Lowest energy at 1 flux quantum per cell in a rectangular lattice with plane group p2mm

A spinless charge in the infinite plane has H = (−i∇ − A)² + V, with

V = −0.2 C₁ + 0.2 C₂
C₁ = cos x
C₂ = cos x cos y

The coordinates are the phases bᵢ·r of the cell's reciprocal basis, so ∇² = ∂x² + 0.75∂y², with energies in units of ħ²b₁²/2m. Reciprocal vectors G = (h, j) have integer entries, and |G|² = h² + 0.75j². Lengths are in units of 1/b₁. The field B = curl A is uniform, and B times the cell's area is 2π × 1. Bound the bottom E₀ of the spectrum.

Bounds are rounded outwards (lower ones down, upper ones up) unless marked ≈, and the factors exp(−X/2) and √(1 − exp(−X)) below are rounded up. Percentages come from the printed numbers.

The cell's area is 4π²/√0.75, so B ≈ 0.1378322, and without V the Landau levels are (2n + 1)B. Term by term, V ≥ v = −(0.2×1 + 0.2×1) = −0.4. Hence E₀ ≥ B + v ≥ −0.2622. By the diamagnetic inequality, E₀ is also at least its value with no field, which plane waves put above −0.0259. To mix the two, let K = (−i∇ − A)² ≥ B and write H = 0.6K + (0.4K + V). The bracket is at least the bottom of −0.4∇² + V, which plane waves put above −0.0659. So E₀ ≥ 0.6B − 0.0659 ≥ 0.0167, better than either.

Let P project on the lowest Landau level. It turns a wave exp(iG·r) into exp(−X/2) times a unitary, with X = |G|²/2B. These are the waves of V and V²:

wave | G² | sum of coefficients' sizes ≤ | X | exp(−X/2) ≤
C₁ | 1 | 1 | 3.628 | 0.164
C₂ | 1.75 | 1 | 6.35 | 0.042
C₃ = cos y | 0.75 | 1 | 2.72 | 0.257
C₄ = cos 2y | 3 | 1 | 10.9 | 0.005
C₅ = cos 2x | 4 | 1 | 14.5 | 0.001
C₆ = cos 2x cos y | 4.75 | 1 | 17.2 | 0.001
C₇ = cos 2x cos 2y | 7 | 1 | 25.4 | 0.001

So ‖PVP‖ ≤ 0.2×0.164 + 0.2×0.042 = 0.0412. Each wave leaks out of the level with amplitude √(1 − exp(−X)), so the squared coupling to higher levels is at most (0.2×0.987 + 0.2×1)² ≤ 0.1580. It's also at most ‖PV²P‖, and
V² = 0.03 − 0.04 C₃ + 0.01 C₄ + 0.03 C₅ − 0.04 C₆ + 0.01 C₇
makes that at most 0.03 + 0.04×0.257 + 0.01×0.005 + 0.03×0.001 + 0.04×0.001 + 0.01×0.001 ≤ 0.0405. The two blocks of H are at least B − 0.0412 ≥ 0.09663 and 3B + v ≥ 0.01349. The 2×2 matrix with that diagonal and squared coupling 0.0405 gives E₀ ≥ −0.1505, which is no improvement. From above, the level's Gaussian state damps each wave by exp(−X). Centred at (0, 1)π, where C₁ ≈ 1.00 and C₂ ≈ −1.00, it gives E₀ ≤ 0.1322.

The unitaries for (1, 0) and (0, 1) commute up to exp(±2πi × 1), so they reduce to plain phases exp(iθ₁) and exp(iθ₂). Now let P keep N levels. At each θ, Ritz's method gives an upper bound. Any E < (2N + 1)B + v is a lower one if no eigenvalue falls below it on subtracting [PV²P − (PVP)²]/[(2N + 1)B + v − E] (Schur). The best state's energy is stationary in θ, so a grid of half-spacing δ misses it by at most ½Σ|V(G)|(|h| + |j|)²δ² ≈ 0.500δ², an allowance that the lower bounds include.

N | (2N + 1)B + v | E₀ ≥ | E₀ ≤ | width/(B − E₀) | allowance for θ | time
1 | 0.01 | −0.1438 | 0.0969 | 389% | 0.0017 | 0.6 s
2 | 0.29 | −0.0182 | 0.0969 | 186% | 0.0017 | 0.5 s
4 | 0.84 | 0.0635 | 0.0819 | 30% | 0.00019 | 2.2 s
8 | 1.94 | 0.0744 | 0.0790 | 7.4% | 2.1×10⁻⁵ | 1.9 s
32 | 8.56 | 0.075881 | 0.075903 | 0.036% | 2.1×10⁻⁵ | 3.9 s

So 0.075881 ≤ E₀ ≤ 0.075903, and the lattice lowers the energy by between 0.061929 and 0.061952. The lowest level's upper bound alone finds 66% of the proved 0.061929. At other fields:

flux quanta | B | E₀ | B − E₀
0 | 0 | [−0.0259, −0.0258] | [0.0258, 0.0259]
1 | 0.1378322 | [0.075881, 0.075903] | [0.061929, 0.061952]
2 | 0.27566 | [0.1747, 0.1748] | [0.1008, 0.1010]